Sharing out the kinetic energy in H₅⁴⁺ as a piece of the face-centred cubic lattice

Nuclei 1–5, each of charge 1, are fixed at (0,2,0), (1,0,1), (1,2,1), (2,1,1) and (3,2,1), in units of 0.8/√2. An electron in ℝ³, at distances r₁, …, r₅ from them, has H = −½Δ − 1/r₁ − … − 1/r₅ in atomic units. How well do fragments of fewer than 5 nuclei bound its ground energy E from below?

Bounds are rounded outwards (lower ones down, upper ones up). Gaps, and the percentages of them closed, come from the printed bounds.

The point group is C₁, and no two sites are equivalent. The distances are
site | to 1 | to 2 | to 3 | to 4 | to 5
1 | 0 | 1.39 | 0.8 | 1.39 | 1.79
2 | 1.39 | 0 | 1.13 | 0.8 | 1.6
3 | 0.8 | 1.13 | 0 | 0.8 | 1.13
4 | 1.39 | 0.8 | 0.8 | 0 | 0.8
5 | 1.79 | 1.6 | 1.13 | 0.8 | 0

If H is an average of Hamiltonians with charges on fewer sites, E is at least the average of their ground energies, since H's ground state is a trial state for each of these fragments. Single atoms do best with charge 5 each and the weights 1/5, 1/5, 1/5, 1/5 and 1/5, which gives E ≥ −12.5. For more sites, a search with linear programs picks weights, and charges in steps of 0.5. Beyond pairs it skips some sets of sites, favouring the most spread out. Pairs are certified in spheroidal coordinates, larger fragments by Birman–Schwinger.

With nearest-neighbour pairs:
−½Δ − 3/r₁ − 3/r₃ (sites 0.8 apart) ≥ −9.119, weight 1/3
−½Δ − 3/r₂ − 1.5/r₄ (sites 0.8 apart) ≥ −6.463, weight 1/3
−½Δ − 1.5/r₄ − 3/r₅ (sites 0.8 apart) ≥ −6.463, weight 1/3
The charges add up: (1/3)(3) = 1 on {1}; (1/3)(3) = 1 on {2}; (1/3)(3) = 1 on {3}; (1/3)(1.5) + (1/3)(1.5) = 1 on {4}; (1/3)(3) = 1 on {5}. So E ≥ −(1/3)(9.119) − (1/3)(6.463) − (1/3)(6.463) ≥ −7.349.

With all pairs:
−½Δ − 2.5/r₁ − 2.5/r₄ (sites 1.39 apart) ≥ −5.317, weight 2/5
−½Δ − 2.5/r₂ − 2.5/r₃ (sites 1.13 apart) ≥ −5.856, weight 1/5
−½Δ − 2.5/r₂ − 2.5/r₅ (sites 1.6 apart) ≥ −4.976, weight 1/5
−½Δ − 2.5/r₃ − 2.5/r₅ (sites 1.13 apart) ≥ −5.856, weight 1/5
The charges add up: (2/5)(2.5) = 1 on {1}; (1/5)(2.5) + (1/5)(2.5) = 1 on {2}; (1/5)(2.5) + (1/5)(2.5) = 1 on {3}; (2/5)(2.5) = 1 on {4}; (1/5)(2.5) + (1/5)(2.5) = 1 on {5}. So E ≥ −(2/5)(5.317) − (1/5)(5.856) − (1/5)(4.976) − (1/5)(5.856) ≥ −5.465.

With triples:
−½Δ − 2/r₁ − 2/r₄ − 0.5/r₅ (sites 1.39, 1.79, 0.8 apart) ≥ −4.246, weight 1/2
−½Δ − 2/r₂ − 2/r₃ − 1.5/r₅ (sites 1.13, 1.6, 1.13 apart) ≥ −5.431, weight 1/2
The charges add up: (1/2)(2) = 1 on {1}; (1/2)(2) = 1 on {2}; (1/2)(2) = 1 on {3}; (1/2)(2) = 1 on {4}; (1/2)(0.5) + (1/2)(1.5) = 1 on {5}. So E ≥ −(1/2)(4.246) − (1/2)(5.431) ≥ −4.839.

With quadruples:
−½Δ − 1/r₁ − 1/r₂ − 1/r₃ − 1.5/r₄ (sites 1.39, 0.8, 1.39, 1.13, 0.8, 0.8 apart) ≥ −4.374, weight 3/14
−½Δ − 1/r₁ − 2/r₂ − 1.5/r₃ − 2/r₅ (sites 1.39, 0.8, 1.79, 1.13, 1.6, 1.13 apart) ≥ −6.089, weight 2/7
−½Δ − 1.5/r₁ − 1.5/r₂ − 1/r₄ − 1.5/r₅ (sites 1.39, 1.39, 1.79, 0.8, 1.6, 0.8 apart) ≥ −4.840, weight 1/7
−½Δ − 0.5/r₁ − 1/r₃ − 1.5/r₄ − 0.5/r₅ (sites 0.8, 1.39, 1.79, 0.8, 1.13, 0.8 apart) ≥ −3.279, weight 1/7
−½Δ − 1/r₁ − 1/r₃ − 1.5/r₄ − 0.5/r₅ ≥ −3.746, weight 1/7
−½Δ − 1/r₁ − 1/r₃ − 1.5/r₄ − 1/r₅ ≥ −4.310, weight 1/14
The charges add up: (3/14)(1) + (2/7)(1) + (1/7)(1.5) + (1/7)(0.5) + (1/7)(1) + (1/14)(1) = 1 on {1}; (3/14)(1) + (2/7)(2) + (1/7)(1.5) = 1 on {2}; (3/14)(1) + (2/7)(1.5) + (1/7)(1) + (1/7)(1) + (1/14)(1) = 1 on {3}; (3/14)(1.5) + (1/7)(1) + (1/7)(1.5) + (1/7)(1.5) + (1/14)(1.5) = 1 on {4}; (2/7)(2) + (1/7)(1.5) + (1/7)(0.5) + (1/7)(0.5) + (1/14)(1) = 1 on {5}. So E ≥ −(3/14)(4.374) − (2/7)(6.089) − (1/7)(4.840) − (1/7)(3.279) − (1/7)(3.746) − (1/14)(4.310) ≥ −4.680.

All 5 nuclei together, with 8 Sturmian shells each, give −4.5358 ≤ E ≤ −4.5289 in 1.5 s. Gaps are measured from −4.5289.
fragments | site sets tried | lower | gap/(−E) | previous gap closed | added time
atoms | 5 | −12.5 | 176% | – | –
nearest-neighbour pairs | 4 | −7.349 | 62% | 65% | 0.4 s
all pairs | 10 | −5.465 | 21% | 67% | 0.3 s
triples | 7 | −4.839 | 6.8% | 67% | 20 s
quadruples | 4 | −4.680 | 3.3% | 51% | 33 s

By weight, the chosen pairs are 1.33 apart, against 1.16 over all 10 pairs. Searching again without one pair takes −5.465 to −5.755 for {1,4}, −5.731 for {2,5}, −5.660 for {2,3} and −5.556 for {3,5}. The pair bound lets each fragment choose its own state, with these uncertified moments:
state | ⟨−½Δ⟩ | ⟨1/r⟩ at 1 | ⟨1/r⟩ at 2 | ⟨1/r⟩ at 3 | ⟨1/r⟩ at 4 | ⟨1/r⟩ at 5
{1,4}, charges 2.5, 2.5 | 2.82 | 1.63 | – | – | 1.63 | –
{2,3}, charges 2.5, 2.5 | 3.05 | – | 1.78 | 1.78 | – | –
{2,5}, charges 2.5, 2.5 | 2.74 | – | 1.54 | – | – | 1.54
{3,5}, charges 2.5, 2.5 | 3.05 | – | – | 1.78 | – | 1.78
all 5 | 1.6 | 0.978 | 1.13 | 1.48 | 1.55 | 1.04
On average they pay 2.90 of kinetic energy for 8.37 of attraction, where the real state pays 1.6 for 6.1.

The nuclei repel by at least 9.395, so the −7.349 from nearest-neighbour pairs, unlike the atoms' bound, puts this geometry above −0.5, the energy of hydrogen and 4 distant bare nuclei.